Moment hierarchy for the spin-1/2 XY model in a field on a partly bond-decorated deltoidal trihexagonal lattice, J = (1, 1, 0.2), h = 0.8

Spins 1/2 with Pauli matrices X, Y, Z sit on the infinite deltoidal trihexagonal lattice with an extra site on each bond of one kind. Its 2D cell has twelve sites (A, B1 to B3, C1, C2, D1 to D6), and B1(−1,1) is B1 shifted by (−1,1) cells. Each cell's 18 bonds form three symmetry classes:
class 1, J₁ = 1: A–B1, A–B1(−1,1), A–B2, A–B2(0,1), A–B3, A–B3(−1,0) (original bonds, making a connected net)
class 2, J₂ = 1: B1–D2, B1–D3, B2–D4, B2–D6, B3–D1, B3–D5 (making three-site paths)
class 3, J₃ = 0.2: C1–D1(0,−1), C1–D2, C1–D4, C2–D3, C2–D5, C2–D6(1,0) (making three-arm stars)
H = Σ J (XᵢXⱼ + YᵢYⱼ) − h Σ Zᵢ counts each bond once, with h = 0.8. Bound the ground-state energy per site, e.

Bounds and proved ranges are rounded outwards (lower ends down, upper ends up). Gaps and percentages come from the printed numbers.

Let t₁, t₂, t₃ be the means of ⟨XX + YY⟩ over each class and m(A), m(B), m(C), m(D) those of ⟨Z⟩ over each letter's sites. Then e = 0.5 t₁ + 0.5 t₂ + 0.1 t₃ − (1/15)m(A) − 0.2 m(B) − (2/15)m(C) − 0.4 m(D). Averaged over spin rotations about z, a bond has ⟨XX⟩ = ⟨YY⟩ = t/2. Squares give a first bound. Products are symmetrized, so that anticommuting strings cancel, and a string outside H is bounded by ±1.
Call A site 0 and B1, B2, B3, B2(0,1), B3(−1,0), B1(−1,1) sites 1 to 6, with T₁ = X₀X₁+X₀X₂+X₀X₃+X₀X₄+X₀X₅+X₀X₆+Y₀Y₁+Y₀Y₂+Y₀Y₃+Y₀Y₄+Y₀Y₅+Y₀Y₆ and T₂ = Z₀. For V = −6.27 − 0.67 T₁ + T₂,
  0 ≤ V² = 39.3129 + 8.4018 T₁ − 12.54 T₂ + 0.4489 T₁² − 1.34 T₁T₂ + T₂².
On average T₁ = 6t₁, T₂ = m(A), T₁² ≤ 84, T₁T₂ = 0 and T₂² = 1, so 50.4108 t₁ − 12.54 m(A) ≥ −78.0205.
Call B1 site 0 and A, A(1,−1), D2, D3 sites 1 to 4, with T₁ = X₀X₁+X₀X₂+Y₀Y₁+Y₀Y₂, T₂ = X₀X₃+X₀X₄+Y₀Y₃+Y₀Y₄ and T₃ = Z₀. For V = −4.07 − 0.58 T₁ − 0.67 T₂ + T₃,
  0 ≤ V² = 16.5649 + 4.7212 T₁ + 5.4538 T₂ − 8.14 T₃ + 0.3364 T₁² + 0.7772 T₁T₂ − 1.16 T₁T₃ + 0.4489 T₂² − 1.34 T₂T₃ + T₃².
On average T₁ = 2t₁, T₂ = 2t₂, T₃ = m(B), T₁² ≤ 12, T₁T₂ ≤ 8, T₁T₃ = 0, T₂² ≤ 12, T₂T₃ = 0 and T₃² = 1, so 9.4424 t₁ + 10.9076 t₂ − 8.14 m(B) ≥ −33.2061.
Call C1 site 0 and D2, D4, D1(0,−1) sites 1 to 3, with T₁ = X₀X₁+X₀X₂+X₀X₃+Y₀Y₁+Y₀Y₂+Y₀Y₃ and T₂ = Z₀. For V = −1.24 − 0.15 T₁ + T₂,
  0 ≤ V² = 1.5376 + 0.372 T₁ − 2.48 T₂ + 0.0225 T₁² − 0.3 T₁T₂ + T₂².
On average T₁ = 3t₃, T₂ = m(C), T₁² ≤ 24, T₁T₂ = 0 and T₂² = 1, so 1.116 t₃ − 2.48 m(C) ≥ −3.0776.
Call D1 site 0 and B3, C1(0,1) sites 1 to 2, with T₁ = X₀X₁+Y₀Y₁, T₂ = X₀X₂+Y₀Y₂ and T₃ = Z₀. For V = −1.62 − 0.58 T₁ − 0.1 T₂ + T₃,
  0 ≤ V² = 2.6244 + 1.8792 T₁ + 0.324 T₂ − 3.24 T₃ + 0.3364 T₁² + 0.116 T₁T₂ − 1.16 T₁T₃ + 0.01 T₂² − 0.2 T₂T₃ + T₃².
On average T₁ = t₂, T₂ = t₃, T₃ = m(D), T₁² ≤ 4, T₁T₂ ≤ 2, T₁T₃ = 0, T₂² ≤ 4, T₂T₃ = 0 and T₃² = 1, so 1.8792 t₂ + 0.324 t₃ − 3.24 m(D) ≥ −5.242.
Multiplying by 0.005316, 0.02457, 5/93 and 10/81 and adding gives e ≥ −2.04326 + R, with the remainder R = 0.00002 t₁ + 0.0000003 t₂ − 0.000005 m(A) − 0.0000002 m(B) (rounded away from zero). Since t₁ ≥ −2, t₂ ≥ −2, m(A) ≤ 1 and m(B) ≤ 1, R ≥ −0.00005. So e ≥ −2.0434.

Any state bounds e from above. These repeat a unit along the given cell vectors, perhaps with commuting or disjoint gates on top, so that interval arithmetic can evaluate them on the infinite lattice.
optimized unit | repeated by | e ≤
twelve unentangled spins | (1,0) (0,1) | −1.3219
twelve spins with 18 commuting gates exp(−iθSᶻSᶻ), one a bond, in local axes | (1,0) (0,1) | −1.4130
two 12-site clusters | (1,0) (1,−2) | −1.4072
two 12-site clusters joined by six 4-site gates | (1,0) (1,−2) | −1.4241

The matrix ⟨P†Q⟩ over any list of operators is positive semidefinite in every state. A ground state averaged over symmetries keeps its energy, so entries can be equated under translations and 12 point operations, and many vanish or coincide by spin symmetries and time reversal. Optimizing over the remaining entries, or moments, is a semidefinite program, whose dual certificate is verified in interval arithmetic. Lists are centred on A, B1, C1 and D1, with 1 included, and reach is the sum of an operator's sites' distances from the centre, in bonds. For example, with A, B1, B2, B3 as sites 0 to 3, the matrix's real part includes
P \ Q | X₀ | X₁ | X₂ | iZ₀Y₂ | iZ₀Y₃
X₀ | 1 | (1/2)t₁ | (1/2)t₁ | (1/2)t₁ | (1/2)t₁
X₁ | (1/2)t₁ | 1 | ⟨X₁X₂⟩ | 0 | 0
X₂ | (1/2)t₁ | ⟨X₁X₂⟩ | 1 | −⟨Z₀Z₂⟩ | 0
iZ₀Y₂ | (1/2)t₁ | 0 | −⟨Z₀Z₂⟩ | 1 | ⟨Y₂Y₃⟩
iZ₀Y₃ | (1/2)t₁ | 0 | 0 | ⟨Y₂Y₃⟩ | 1

rung | operators added (how many at each centre) | moments | e ≥ | relative gap to −1.4241 | seconds
1 | X, Y, Z to reach 1 (21+15+12+9); H's own bond strings to reach 1 (12+8+6+4) | 36 | −1.6712 | 17% | <0.1
2 | X, Y, Z to reach 2 (75+51+21+24); H's own bond strings to reach 3 (48+32+12+14) | 250 | −1.6712 | 17% | 0.2
3 | other Pauli strings on bonds to reach 1 (42+28+21+14) | 354 | −1.4938 | 4.9% | 0.3
4 | products of spins two steps apart to reach 2 (297+162+54+54) | 1265 | −1.4623 | 2.7% | 3
5 | X, Y, Z to reach 3 (165+135+39+57); three-spin products to reach 2 (405+162+81+27) | 3213 | −1.4513 | 1.9% | 26
Three-spin products live on connected triples.

Starting from rung 4's −1.4623, each group of operators is either dropped or extended by one shell, and the extensions' gains were used to choose rung 5:
operators | e ≥ if dropped | next reach (how many) | moments | e ≥ if extended
X, Y, Z | −1.4755 | 3 (165+135+39+57) | 2106 | −1.4561
H's own bond strings | −1.4662 | 5 (132+100+30+40) | 2126 | −1.4602
other Pauli strings on bonds | −1.4713 | 3 (168+112+42+49) | 2246 | −1.4575
products of spins two steps apart | −1.4938 | not run | – | –
three-spin products | absent | 2 (405+162+81+27) | 1512 | −1.4587
Dropping products of spins two steps apart costs most, 0.0315 or 82% of that rung's gap. Of the extensions that were run, that of X, Y, Z gains most, 0.0062 or 16% of that rung's gap. Adding other Pauli strings on bonds gained 0.1774 at first, but only 0.009 of that is lost by dropping them now.

Rung 5 raises the −2.0434 worked out above to −1.4513, with a separate certificate that isn't printed. So −1.4513 ≤ e ≤ −1.4241, which is 0.1022 to 0.1294 below the unentangled state's −1.3219. Minimizing and maximizing a mean under rung 4 and e ≤ −1.4241 bounds it too.
symmetry-averaged mean | rung 5, uncertified | best trial state | proved range
t₁ | −0.992 | −0.962 | −1.106 to −0.789
t₂ | −1.097 | −1.069 | −1.306 to −0.789
t₃ | −0.431 | −0.408 | not run
m(A) | 0.134 | 0.137 | not run
m(B) | 0.092 | 0.105 | not run
m(C) | 0.858 | 0.863 | not run
m(D) | 0.554 | 0.557 | 0.252 to 0.788
XX on A–D1 (2 steps) | 0.381 | not run | 0.237 to 0.482
XX on A–A(1,0) (2 steps) | 0.441 | not run | 0.190 to 0.553
XX on A–C1 (3 steps) | −0.247 | not run | −0.596 to 0.146
XX on A–B1(−1,0) (3 steps) | −0.412 | not run | not run
XX on A–D1(0,−1) (4 steps) | 0.373 | not run | not run

At other values of h, rung 4 and a state with commuting gates, its repeating unit and angles chosen afresh for each row, give these bounds, beside some of the rung's uncertified means:
h | e ≥ | e ≤ | relative gap | m(A) | m(B) | m(C) | m(D) | XX on A–D1
0.2 | −1.2816 | −1.2281 | 4.4% | 0.04 | 0.02 | 0.25 | 0.16 | 0.47
0.4 | −1.3194 | −1.2676 | 4.1% | 0.07 | 0.04 | 0.50 | 0.30 | 0.45
0.6 | −1.3807 | −1.3304 | 3.8% | 0.10 | 0.06 | 0.72 | 0.44 | 0.42
1 | −1.5593 | −1.5118 | 3.1% | 0.16 | 0.13 | 0.91 | 0.64 | 0.35
1.2 | −1.6685 | −1.6242 | 2.7% | 0.18 | 0.18 | 0.95 | 0.71 | 0.32
1.6 | −1.9199 | −1.8830 | 2.0% | 0.21 | 0.35 | 0.98 | 0.83 | 0.26